CO₃²⁹⁺ as a chain of two pairs: a lower bound from the local energy, built term by term

An electron moves around these fixed nuclei, with positions (x, y, z) in bohr:
  1: charge 6 at (0, 0, −1.023)
  2: charge 8 at (0, 0, −0.523)
  3: charge 8 at (0, 0, 0.227)
  4: charge 8 at (0, 0, 0.727)
E is the ground-state energy. In atomic units, without the constant repulsion between the nuclei, H = −∇²/2 + V, where V is the sum over the nuclei of −(charge)/(distance from the nucleus). Write Δ for ∇².
A variational calculation with many Gaussians gives E ≈ −64.46 (computed). The task is to prove a lower bound without a basis set.

Terms that are alike share a coefficient, and are written as sums:
  Σ is over all the nuclei
  Σ_A is over nucleus 1
  Σ_B is over nucleus 2
  Σ_C is over nucleus 3
  Σ_D is over nucleus 4
  Σ_K is over the pair (1, 2), 0.50 apart
  Σ_L is over the pair (3, 4), 0.50 apart
  Σ_M is over the pair (2, 3), 0.75 apart
Inside a sum, a is the electron's distance from the first nucleus and b from the second. So |∇a| = 1 and Δa = 2/a, and c = ∇a·∇b is the cosine of the angle between the directions to the two nuclei. Also r² = x² + y² + z².

The local energy of φ = exp(−S) is
  W = Hφ/φ = V + ΔS/2 − |∇S|²/2.
For any state ψ, integration by parts gives ⟨ψ|H − W|ψ⟩ = ∫|∇ψ − ψ∇φ/φ|²/2 ≥ 0, so E ≥ inf W (Barta's inequality). Here S must be finite inside the region. It may have cusps, but no kink across a surface, which would add a delta function to W. W is concave in the coefficients of S, so optimizing them is a convex problem with one constraint for each configuration, and only a few constraints are active. Adding a multiple of f to S changes W at the rate Δf/2 − ∇S·∇f. It can raise the best bound by at most its coefficient times the sum of these rates, weighted by the active constraints' Lagrange multipliers. Limits are for ε → 0⁺. Where W diverges, the constraint is that its leading coefficient is not negative, and the rates are those of that coefficient. The rates use the printed coefficients. Multipliers and optimized values are only computed. The multipliers add up to 1, apart from those where W diverges, and negligible ones are left out. “Proved” means that W ≥ the bound was verified for all configurations by interval arithmetic on boxes, with 1/r as a coordinate far away, and with each pole bounded through its coefficient. Proved bounds are rounded down, and the gaps and their percentages come from the bounds and E as printed.

Start with S = α Σ_A(a) + β Σ_B(a) + γ Σ_C(a) + δ Σ_D(a), a product of orbitals on all the nuclei. W's poles at the nuclei must not be negative, so α ≥ 6, β ≥ 8, γ ≥ 8 and δ ≥ 8. But far away all the ∇a are parallel, so |∇S|² tends to at least 900, and the best bound is only −450. S needs each cusp only near its own nucleus.

Each new term comes from a scan of simple ones, with additive constants sized from the variational calculation. Every candidate in turn is added, with all the coefficients roughly optimized, and one is picked by how close its bound comes to the computed E, with a penalty for a long formula. The other candidates shown are sampled afterwards, favouring those that gain, but leaving out any that beat it or nearly tie. Pairs of the candidates shown are tried too, though some may be skipped. A pair is kept only if it looks clearly better than those tried that include the term picked and have no tiny coefficient. The search also tries dropping a term that it added earlier. These tries are reported only when they are adopted.

Round 1. About 310 candidates are tried for a term ηf, including these:
  f = Σ_D(√(0.01 + a²)), Δf = Σ_D(3/√(0.01 + a²) − a²/((0.01 + a²)√(0.01 + a²))).
  f = Σ_L(1/(0.1 + ab)), Δf = Σ_L(−2a/(b(0.1 + ab)²) − 2b/(a(0.1 + ab)²) − 2c/(0.1 + ab)² + 2a²/(0.1 + ab)³ + 2b²/(0.1 + ab)³ + 4abc/(0.1 + ab)³).
  f = ln(Σ_A(exp(−6a)) + Σ_B(exp(−6a)) + 2 Σ_C(exp(−6a)) + Σ_D(exp(−6a))).
  f = Σ_K((a − b)⁴), Δf = Σ_K(8(a − b)³/a − 8(a − b)³/b + 24(1 − c)(a − b)²).
  f = Σ_L((a − b)²/(a + b)²), Δf = Σ_L(4(a − b)/(a(a + b)²) − 4(a − b)/(b(a + b)²) + 4(1 − c)/(a + b)² − 4(a − b)²/(a(a + b)³) − 4(a − b)²/(b(a + b)³) + 12(1 + c)(a − b)²/(a + b)⁴).
  f = Σ_M(1/(a² + b²)), Δf = Σ_M(−12/(a² + b²)² + 8a²/(a² + b²)³ + 8b²/(a² + b²)³ + 16abc/(a² + b²)³).
  f = z²/(0.01 + r²)², Δf = 2/(0.01 + r²)² − 28z²/(0.01 + r²)³ + 24r²z²/(0.01 + r²)⁴.
With all the coefficients optimized again:
  f | best η | bound
  Σ_D(√(0.01 + a²)) | −0.027 | −449.8
  Σ_L(1/(0.1 + ab)) | −0.62 | −223.3
  ln(Σ_A(exp(−6a)) + Σ_B(exp(−6a)) + 2 Σ_C(exp(−6a)) + Σ_D(exp(−6a))) | −1.4 | −65.5
  Σ_K((a − b)⁴) | −6.2 | −312.8
  Σ_L((a − b)²/(a + b)²) | −2.7 | −171.0
  Σ_M(1/(a² + b²)) | no gain (meaning under about 1% of what is left to gain)
  z²/(0.01 + r²)² | no gain
Keep ln(Σ_A(exp(−6a)) + Σ_B(exp(−6a)) + 2 Σ_C(exp(−6a)) + Σ_D(exp(−6a))), so that S = α Σ_A(a) + β Σ_B(a) + γ Σ_C(a) + δ Σ_D(a) + η ln(Σ_A(exp(−6a)) + Σ_B(exp(−6a)) + 2 Σ_C(exp(−6a)) + Σ_D(exp(−6a))).
With η = −1.425, δ = 0.85, γ = −0.29, β = 0.06 and α = 0.53, E ≥ −65.5 is proved, which leaves a gap of 1.0 to the computed E.
At the optimum, the active constraints are:
  (1) (0.155, 0, 0.593), 0.20 from nucleus 4: multiplier 0.45
  (2) (0.21, 0, 0.38), 0.26 from nucleus 3: multiplier 0.37
  (3) (0.071, 0, −0.564), 0.082 from nucleus 2: multiplier 0.18
  (4) (ε, 0, 0.227), on nucleus 3: εW → γ − 5.82η − 8 (to three digits), multiplier 1.3

Round 2. About 300 candidates are tried for a term ζf, including these:
  f = ln(Σ_A(exp(−8a)) + Σ_B(exp(−8a)) + Σ_C(exp(−8a)) + 0.03 Σ_D(exp(−8a))).
  f = Σ_K(ab/(0.5 + a + b)), Δf = Σ_K(2a/(b(0.5 + a + b)) + 2b/(a(0.5 + a + b)) + 2c/(0.5 + a + b) − 2a(2 + c)/(0.5 + a + b)² − 2b(2 + c)/(0.5 + a + b)² + 4ab(1 + c)/(0.5 + a + b)³).
  f = 1/Σ(a), for which, with m for the sum, ∇m = Σ((1)∇a), Δm = Σ(2/a) and Δf = 2|∇m|²/m³ − Δm/m².
  f = ln(Σ_A(exp(−8a)) + Σ_B(exp(−8a)) + Σ_C(exp(−8a)) + 0.1 Σ_D(exp(−8a))).
  f = Σ_A(√(0.1 + a²)), Δf = Σ_A(3/√(0.1 + a²) − a²/((0.1 + a²)√(0.1 + a²))).
  f = Σ_K(1/(0.1 + ab)), Δf = Σ_K(−2a/(b(0.1 + ab)²) − 2b/(a(0.1 + ab)²) − 2c/(0.1 + ab)² + 2a²/(0.1 + ab)³ + 2b²/(0.1 + ab)³ + 4abc/(0.1 + ab)³).
With all the coefficients optimized again:
  f | rates at (1), (2), (3), (4) | weighted sum | best ζ | bound
  ln(Σ_A(exp(−8a)) + Σ_B(exp(−8a)) + Σ_C(exp(−8a)) + 0.03 Σ_D(exp(−8a))) | 3.4, 26, −33, −8.0 | −5.2 | −0.087 | −65.22
  Σ_K(ab/(0.5 + a + b)) | 0.34, −1.5, 1.5, 0 | −0.13 | −2.0 | −65.32
  1/Σ(a) | −0.011, 1.1, −0.30, −0.16 | 0.14 | 0.65 | −65.41
  ln(Σ_A(exp(−8a)) + Σ_B(exp(−8a)) + Σ_C(exp(−8a)) + 0.1 Σ_D(exp(−8a))) | 14, 26, −33, −8.0 | −0.42 | no gain
  Σ_A(√(0.1 + a²)) | 0.657, −2.81, 3.90, 0 | −0.042 | −0.40 | −65.46
  Σ_K(1/(0.1 + ab)) | 0.29, 4.9, −38, 0 | −4.9 | no gain
Keep ln(Σ_A(exp(−8a)) + Σ_B(exp(−8a)) + Σ_C(exp(−8a)) + 0.03 Σ_D(exp(−8a))), so that S = α Σ_A(a) + β Σ_B(a) + γ Σ_C(a) + δ Σ_D(a) + η ln(Σ_A(exp(−6a)) + Σ_B(exp(−6a)) + 2 Σ_C(exp(−6a)) + Σ_D(exp(−6a))) + ζ ln(Σ_A(exp(−8a)) + Σ_B(exp(−8a)) + Σ_C(exp(−8a)) + 0.03 Σ_D(exp(−8a))).
With ζ = −0.09, η = −1.308, δ = 0.85, γ = −0.326, β = 0 and α = 0.55, E ≥ −65.25 is proved, which leaves a gap of 0.79.
At the optimum, the active constraints are:
  (1) (0.2, 0, 0.38), 0.25 from nucleus 3: multiplier 0.42
  (2) (0.13, 0, 0.67), 0.14 from nucleus 4: multiplier 0.33
  (3) (0.091, 0, −0.555), 0.096 from nucleus 2: multiplier 0.17
  (4) (0, 0, 0.196), 0.031 from nucleus 3: multiplier 0.06
  (5) (0, 0, 0.04), 0.19 from nucleus 3: multiplier 0.02

Round 3. About 300 candidates are tried for a term κf, including these:
  f = Σ_M(a/(a + b)), Δf = Σ_M(2/(a(a + b)) − 2(2 + c)/(a + b)² − 2a/(b(a + b)²) + 4a(1 + c)/(a + b)³).
  f = Σ_L(ln(0.1 + ab)), Δf = Σ_L(2a/(b(0.1 + ab)) + 2b/(a(0.1 + ab)) + 2c/(0.1 + ab) − a²/(0.1 + ab)² − b²/(0.1 + ab)² − 2abc/(0.1 + ab)²).
  f = Σ_M(1/(0.1 + ab)), Δf = Σ_M(−2a/(b(0.1 + ab)²) − 2b/(a(0.1 + ab)²) − 2c/(0.1 + ab)² + 2a²/(0.1 + ab)³ + 2b²/(0.1 + ab)³ + 4abc/(0.1 + ab)³).
  f = ln(Σ(1/(0.3 + a)²)), for which, with m for the sum, ∇m = Σ((−2/(0.3 + a)³)∇a), Δm = Σ(6/(0.3 + a)⁴ − 4/(a(0.3 + a)³)) and Δf = Δm/m − |∇m|²/m².
  f = z/(0.03 + r²)², Δf = 24r²z/(0.03 + r²)⁴ − 20z/(0.03 + r²)³.
  f = ln(Σ_A(exp(−8a)) + 0.03 Σ_B(exp(−8a)) + Σ_C(exp(−8a)) + Σ_D(exp(−8a))).
  f = Σ_L((a − b)³), Δf = Σ_L(−6a²/b + 30a + 6b²/a − 30b − 12ac + 12bc).
With all the coefficients optimized again:
  f | rates at (1), (2), (3), (4), (5) | weighted sum | best κ | bound
  Σ_M(a/(a + b)) | 2.2, 0.16, 1.4, −30, 5.5 | −0.48 | −0.14 | −65.18
  Σ_L(ln(0.1 + ab)) | −7.03, −3.21, −3.91, 104, −15.0 | 1.3 | 0.025 | −65.21
  Σ_M(1/(0.1 + ab)) | 60, 5.5, 51, −840, 29 | −14 | no gain
  ln(Σ(1/(0.3 + a)²)) | 10, 5.6, −1.9, −99, 8.8 | −0.039 | no gain
  z/(0.03 + r²)² | 320, 23, −92, −4200, −5800 | −240 | no gain
  ln(Σ_A(exp(−8a)) + 0.03 Σ_B(exp(−8a)) + Σ_C(exp(−8a)) + Σ_D(exp(−8a))) | 28.4, 1.73, 0.461, −186, 19.3 | 1.8 | 0.026 | −65.19
  Σ_L((a − b)³) | −1.3, 2.2, 0.12, 23, 2.9 | 1.6 | 0.092 | −65.12
Keep Σ_L((a − b)³), so that S = α Σ_A(a) + β Σ_B(a) + γ Σ_C(a) + δ Σ_D(a) + η ln(Σ_A(exp(−6a)) + Σ_B(exp(−6a)) + 2 Σ_C(exp(−6a)) + Σ_D(exp(−6a))) + ζ ln(Σ_A(exp(−8a)) + Σ_B(exp(−8a)) + Σ_C(exp(−8a)) + 0.03 Σ_D(exp(−8a))) + κ Σ_L((a − b)³).
With κ = 0.09, ζ = −0.1, η = −1.294, δ = 0.84, γ = −0.39, β = 0.03 and α = 0.5, E ≥ −65.15 is proved, which leaves a gap of 0.69.

Round 4. About 300 candidates are tried for a term νf, including these:
  f = Σ_K(a/(0.5 + b)), Δf = Σ_K(2/(a(0.5 + b)) − 2a/(b(0.5 + b)²) − 2c/(0.5 + b)² + 2a/(0.5 + b)³).
  f = 1/Σ(1/(1 + a)), for which, with m for the sum, ∇m = Σ((−1/(1 + a)²)∇a), Δm = Σ(2/(1 + a)³ − 2/(a(1 + a)²)) and Δf = 2|∇m|²/m³ − Δm/m².
  f = 1/Σ(a).
  f = Σ_L(1/(a + b)), Δf = Σ_L(−2/(a(a + b)²) − 2/(b(a + b)²) + 4(1 + c)/(a + b)³).
  f = Σ_K(ln(0.1 + ab)), Δf = Σ_K(2a/(b(0.1 + ab)) + 2b/(a(0.1 + ab)) + 2c/(0.1 + ab) − a²/(0.1 + ab)² − b²/(0.1 + ab)² − 2abc/(0.1 + ab)²).
With all the coefficients optimized again:
  f | best ν | bound
  Σ_K(a/(0.5 + b)) | 0.13 | −65.10
  1/Σ(1/(1 + a)) | −1.8 | −65.07
  1/Σ(a) | 1.4 | −65.00
  Σ_L(1/(a + b)) | 0.034 | −65.04
  Σ_K(ln(0.1 + ab)) | −0.052 | −65.10
Keep 1/Σ(a), so that S = α Σ_A(a) + β Σ_B(a) + γ Σ_C(a) + δ Σ_D(a) + η ln(Σ_A(exp(−6a)) + Σ_B(exp(−6a)) + 2 Σ_C(exp(−6a)) + Σ_D(exp(−6a))) + ζ ln(Σ_A(exp(−8a)) + Σ_B(exp(−8a)) + Σ_C(exp(−8a)) + 0.03 Σ_D(exp(−8a))) + κ Σ_L((a − b)³) + ν/Σ(a).
With ν = 1.3, κ = 0.17, ζ = −0.12, η = −1.28, δ = 0.95, γ = −0.32, β = 0.36 and α = 0.46, E ≥ −65.02 is proved, which leaves a gap of 0.56.
At the optimum, the active constraints are:
  (1) (0.17, 0, 0.35), 0.21 from nucleus 3: multiplier 0.41
  (2) (0.077, 0, 0.208), 0.079 from nucleus 3: multiplier 0.36
  (3) (0.13, 0, 0.75), 0.13 from nucleus 4: multiplier 0.1
  (4) (0, 0, 0.03), 0.20 from nucleus 3: multiplier 0.08
  (5) (0.13, 0, −0.58), 0.14 from nucleus 2: multiplier 0.05

Round 5. About 300 candidates are tried for a term τf, including these:
  f = z/(0.1 + r²), Δf = 8r²z/(0.1 + r²)³ − 10z/(0.1 + r²)².
  f = Σ_M(ln(0.1 + ab)), Δf = Σ_M(2a/(b(0.1 + ab)) + 2b/(a(0.1 + ab)) + 2c/(0.1 + ab) − a²/(0.1 + ab)² − b²/(0.1 + ab)² − 2abc/(0.1 + ab)²).
  f = Σ_M(ln(a² + b²)), Δf = Σ_M(12/(a² + b²) − 4a²/(a² + b²)² − 4b²/(a² + b²)² − 8abc/(a² + b²)²).
  f = √(0.03 + r²), Δf = 3/√(0.03 + r²) − r²/((0.03 + r²)√(0.03 + r²)).
With all the coefficients optimized again:
  f | rates at (1), (2), (3), (4), (5) | weighted sum | best τ | bound
  z/(0.1 + r²) | −2.3, −17, 4.0, 58, −2.5 | −2.1 | no gain
  Σ_M(ln(0.1 + ab)) | −14, 11, −8.9, −3.8, −10 | −3.5 | −0.0039 | −64.99
  Σ_M(ln(a² + b²)) | −8.9, 9.0, −7.0, 31, −6.0 | 1.1 | 0.15 | −64.91
  √(0.03 + r²) | −2.7, 3.8, −3.2, 9.7, −2.0 | 0.62 | 0.16 | −64.94
Keep Σ_M(ln(a² + b²)), so that S = α Σ_A(a) + β Σ_B(a) + γ Σ_C(a) + δ Σ_D(a) + η ln(Σ_A(exp(−6a)) + Σ_B(exp(−6a)) + 2 Σ_C(exp(−6a)) + Σ_D(exp(−6a))) + ζ ln(Σ_A(exp(−8a)) + Σ_B(exp(−8a)) + Σ_C(exp(−8a)) + 0.03 Σ_D(exp(−8a))) + κ Σ_L((a − b)³) + ν/Σ(a) + τ Σ_M(ln(a² + b²)).
With τ = 0.15, ν = 3.2, κ = 0.26, ζ = −0.15, η = −1.295, δ = 1.05, γ = −0.4, β = 0.16 and α = 0.604, E ≥ −64.93 is proved, which leaves a gap of 0.47.
At the optimum, the active constraints with the largest multipliers are:
  (1) (0.081, 0, 0.212), 0.082 from nucleus 3: multiplier 0.32
  (2) (0.16, 0, 0.34), 0.20 from nucleus 3: multiplier 0.31
  (3) (0.14, 0, 0.68), 0.15 from nucleus 4: multiplier 0.19
  (4) (0.05, 0, −0.62), 0.11 from nucleus 2: multiplier 0.08

Round 6. About 290 candidates are tried for a term ξf, including these:
  f = Σ_M(1/(a + b)), Δf = Σ_M(−2/(a(a + b)²) − 2/(b(a + b)²) + 4(1 + c)/(a + b)³).
  f = Σ_L((a − b)²/(a + b)²).
  f = ln(0.03 Σ_A(exp(−15a)) + Σ_B(exp(−15a)) + Σ_C(exp(−15a)) + Σ_D(exp(−15a))).
  f = Σ_D(ln(0.5 + a)), Δf = Σ_D(2/(a(0.5 + a)) − 1/(0.5 + a)²).
  f = z/√(0.1 + r²), Δf = 3r²z/((0.1 + r²)²√(0.1 + r²)) − 5z/((0.1 + r²)√(0.1 + r²)).
  f = Σ_K((a − b)³), Δf = Σ_K(−6a²/b + 30a + 6b²/a − 30b − 12ac + 12bc).
  f = ln(0.1 + r²), Δf = 6/(0.1 + r²) − 4r²/(0.1 + r²)².
With all the coefficients optimized again:
  f | best ξ | bound
  Σ_M(1/(a + b)) | 0.048 | −64.90
  Σ_L((a − b)²/(a + b)²) | 0.0066 | −64.88
  ln(0.03 Σ_A(exp(−15a)) + Σ_B(exp(−15a)) + Σ_C(exp(−15a)) + Σ_D(exp(−15a))) | −0.0046 | −64.90
  Σ_D(ln(0.5 + a)) | −0.40 | −64.82
  z/√(0.1 + r²) | −0.025 | −64.90
  Σ_K((a − b)³) | 0.16 | −64.91
  ln(0.1 + r²) | 0.016 | −64.91
Keep Σ_D(ln(0.5 + a)), so that S = α Σ_A(a) + β Σ_B(a) + γ Σ_C(a) + δ Σ_D(a) + η ln(Σ_A(exp(−6a)) + Σ_B(exp(−6a)) + 2 Σ_C(exp(−6a)) + Σ_D(exp(−6a))) + ζ ln(Σ_A(exp(−8a)) + Σ_B(exp(−8a)) + Σ_C(exp(−8a)) + 0.03 Σ_D(exp(−8a))) + κ Σ_L((a − b)³) + ν/Σ(a) + τ Σ_M(ln(a² + b²)) + ξ Σ_D(ln(0.5 + a)).
With ξ = −0.4, τ = 0.1, ν = 2.3, κ = 0.26, ζ = −0.15, η = −1.28, δ = 1.538, γ = −0.474, β = 0.08 and α = 0.768, E ≥ −64.84 is proved, which leaves a gap of 0.38.

In all, S = 0.768 Σ_A(a) + 0.08 Σ_B(a) − 0.474 Σ_C(a) + 1.538 Σ_D(a) − 1.28 ln(Σ_A(exp(−6a)) + Σ_B(exp(−6a)) + 2 Σ_C(exp(−6a)) + Σ_D(exp(−6a))) − 0.15 ln(Σ_A(exp(−8a)) + Σ_B(exp(−8a)) + Σ_C(exp(−8a)) + 0.03 Σ_D(exp(−8a))) + 0.26 Σ_L((a − b)³) + 2.3/Σ(a) + 0.1 Σ_M(ln(a² + b²)) − 0.4 Σ_D(ln(0.5 + a))
gives E ≥ −64.84. The gap is 0.59% of the binding energy, −E.